Order of two Bloch levels at k = (1, 0) in a centred rectangular lattice with plane group cm

A particle in the infinite continuum has H = −∇² + V, with

V = 2 C₁ − 0.8 C₂
C₁ = cos x cos y
C₂ = sin 2y

The coordinates are the phases bᵢ·r of the conventional cell's reciprocal basis, so ∇² = ∂x² + 1.5∂y², with energies in units of ħ²b₁²/2m. Reciprocal vectors G = (h, j) have integer entries with h + j even, and |G|² = h² + 1.5j².

At Bloch vector k = (1, 0), sector A is odd under (x, y) → (−x, y). Sector B is even under (−x, y). Bound their lowest levels, E_A and E_B, and Δ = E_B − E_A.

Bounds are rounded outwards (lower ones down, upper ones up). Percentages, and bounds on Δ for this V, come from the printed numbers.

Term by term V ≥ −(2×1 + 0.8×1) = −2.8, and subdividing the cell proves V ≥ v = −2.43.

Sector A has symmetrized waves of kinetic energy 1, 5.5, 5.5, …, of which eight are needed.

function | kinetic energy t | mean square
f₁ = sin x | 1 | 1/2
f₂ = sin 2x sin y | 5.5 | 1/4
f₃ = sin 2x cos y | 5.5 | 1/4
f₄ = sin x sin 2y | 7 | 1/4
f₅ = sin x cos 2y | 7 | 1/4
f₆ = sin 3x | 9 | 1/2
f₇ = sin 3x cos 2y | 15 | 1/4
f₈ = sin 2x sin 3y | 17.5 | 1/4

C₁f₁ = (1/2) f₃
C₂f₁ = f₄
Vf₁ = f₃ − 0.8 f₄
C₁f₃ = (1/4) f₁ + (1/4) f₅ + (1/4) f₆ + (1/4) f₇
C₂f₃ = (1/2) f₂ + (1/2) f₈
Vf₃ = 0.5 f₁ − 0.4 f₂ + 0.5 f₅ + 0.5 f₆ + 0.5 f₇ − 0.4 f₈

So f₁ has energy θ = 1, and squared couplings (after normalization) w₃ = 1²/2 = 0.5 and w₄ = 0.8²/2 = 0.32. Orthogonal to f₁ and f₃, H ≥ t + v ≥ 5.5 − 2.43 = 3.07. So E = 0.802 is a lower bound if the Schur complement of H − E on f₁ and f₃ is nonnegative. Each other function lowers that by at most the product of its couplings over t + v − E, which leaves 1/2 × [[a, b], [b, c]], with
a = 0.198 − 0.32/3.768 ≥ 0.113
c = 2.349 − 0.08/2.268 − 0.125/3.768 − 0.25/5.768 − 0.125/11.768 − 0.08/14.268 ≥ 2.2209
b = 0.5
As a > 0 and ac ≥ b², E_A ≥ 0.802. From above, f₁ + u f₃ has energy (1 + u + 2.75 u²)/(1 + 0.5 u²), and u = −0.22 gives E_A ≤ 0.892.

Sector B starts at t = 1, 1.5, 1.5, …, of which seven are needed.

function | t | mean square
g₁ = cos x | 1 | 1/2
g₂ = cos y | 1.5 | 1/2
g₃ = sin y | 1.5 | 1/2
g₄ = cos 2x cos y | 5.5 | 1/4
g₅ = cos x cos 2y | 7 | 1/4
g₆ = cos x sin 2y | 7 | 1/4
g₇ = sin 3y | 13.5 | 1/2

C₁g₁ = (1/2) g₂ + (1/2) g₄
C₂g₁ = g₆
Vg₁ = g₂ + g₄ − 0.8 g₆
C₁g₂ = (1/2) g₁ + (1/2) g₅
C₂g₂ = (1/2) g₃ + (1/2) g₇
Vg₂ = g₁ − 0.4 g₃ + g₅ − 0.4 g₇

Here θ = 1, and w₂ = 1² = 1, w₄ = 1²/2 = 0.5 and w₆ = 0.8²/2 = 0.32. Keeping g₁ and g₂, with E = −1.02 below 1.5 − 2.43:
a = 2.02 − 0.5/4.09 − 0.32/5.59 ≥ 1.84
c = 2.52 − 0.16/0.09 − 0.5/5.59 − 0.16/12.09 ≥ 0.639
b = 1
As a > 0 and ac ≥ b², E_B ≥ −1.02. From above, g₁ + u g₂ has energy (1 + 2 u + 1.5 u²)/(1 + u²), and u = −0.78 gives E_B ≤ 0.22.

So far −1.912 ≤ Δ ≤ −0.582, which already puts B lower. Now let P project on a sector's n functions of least kinetic energy, listed above or not. Ritz's upper bound ignores the rest. Schur's lower bound keeps the couplings to them, but lowers V to −2.43 among them. Aronszajn's lowers W = V + 2.43 ≥ 0 to WP(PWP)⁻¹PW, and also bounds the second level, which Temple's inequality needs.

sector | n | Ritz (upper) | Schur | Aronszajn | Temple | (upper − best lower)/splitting | time
A | 1 | 1.00 | 0.70 | 0.73 | 0.60 | 33% | 4 ms
A | 3 | 0.891 | 0.800 | 0.806 | 0.792 | 11% | 3 ms
A | 8 | 0.83551 | 0.83459 | 0.83462 | 0.83225 | 0.11% | 4 ms
A | 19 | 0.8347229 | 0.8347215 | 0.8347215 | 0.8347124 | 0.00017% | 5 ms
B | 1 | 1.00 | −1.39 | −1.02 | no bound | 251% | 3 ms
B | 3 | 0.18 | −0.05 | −0.02 | −0.59 | 25% | 3 ms
B | 7 | 0.0369 | 0.0267 | 0.0273 | −0.0457 | 1.2% | 2 ms
B | 16 | 0.02872 | 0.02855 | 0.02856 | 0.02612 | 0.020% | 4 ms
B | 36 | 0.02857331 | 0.02857327 | 0.02857327 | 0.02857236 | 5.0×10⁻⁶% | 4 ms

Hence −0.80614963 ≤ Δ ≤ −0.80614819, and B is lower. Among all the levels at this k (uncertified), E_A is band 2 and E_B is band 1.

First-order perturbation theory gives Δ = 0, missing the splitting. Second order gives 1 − 0.5/4.5 − 0.32/6 ≈ 0.83556 for A, which is provably too high, by about 0.10% of |Δ|. For B it gives 1 − 1/0.5 − 0.5/4.5 − 0.32/6 ≈ −1.16444, which is provably too low, by about 148% of |Δ|.

By Hellmann–Feynman, ⟨C⟩ is a level's slope in that term's amplitude. Every term has mean 0 in f₁ and g₁. The means in the converged states are uncertified, and the last column is proved.

term | mean in state A | in state B | Δ without the term
C₁ | −0.11 | −0.56 | [−0.000001, 0.000001]
C₂ | 0.13 | 0.23 | [−0.764, −0.763]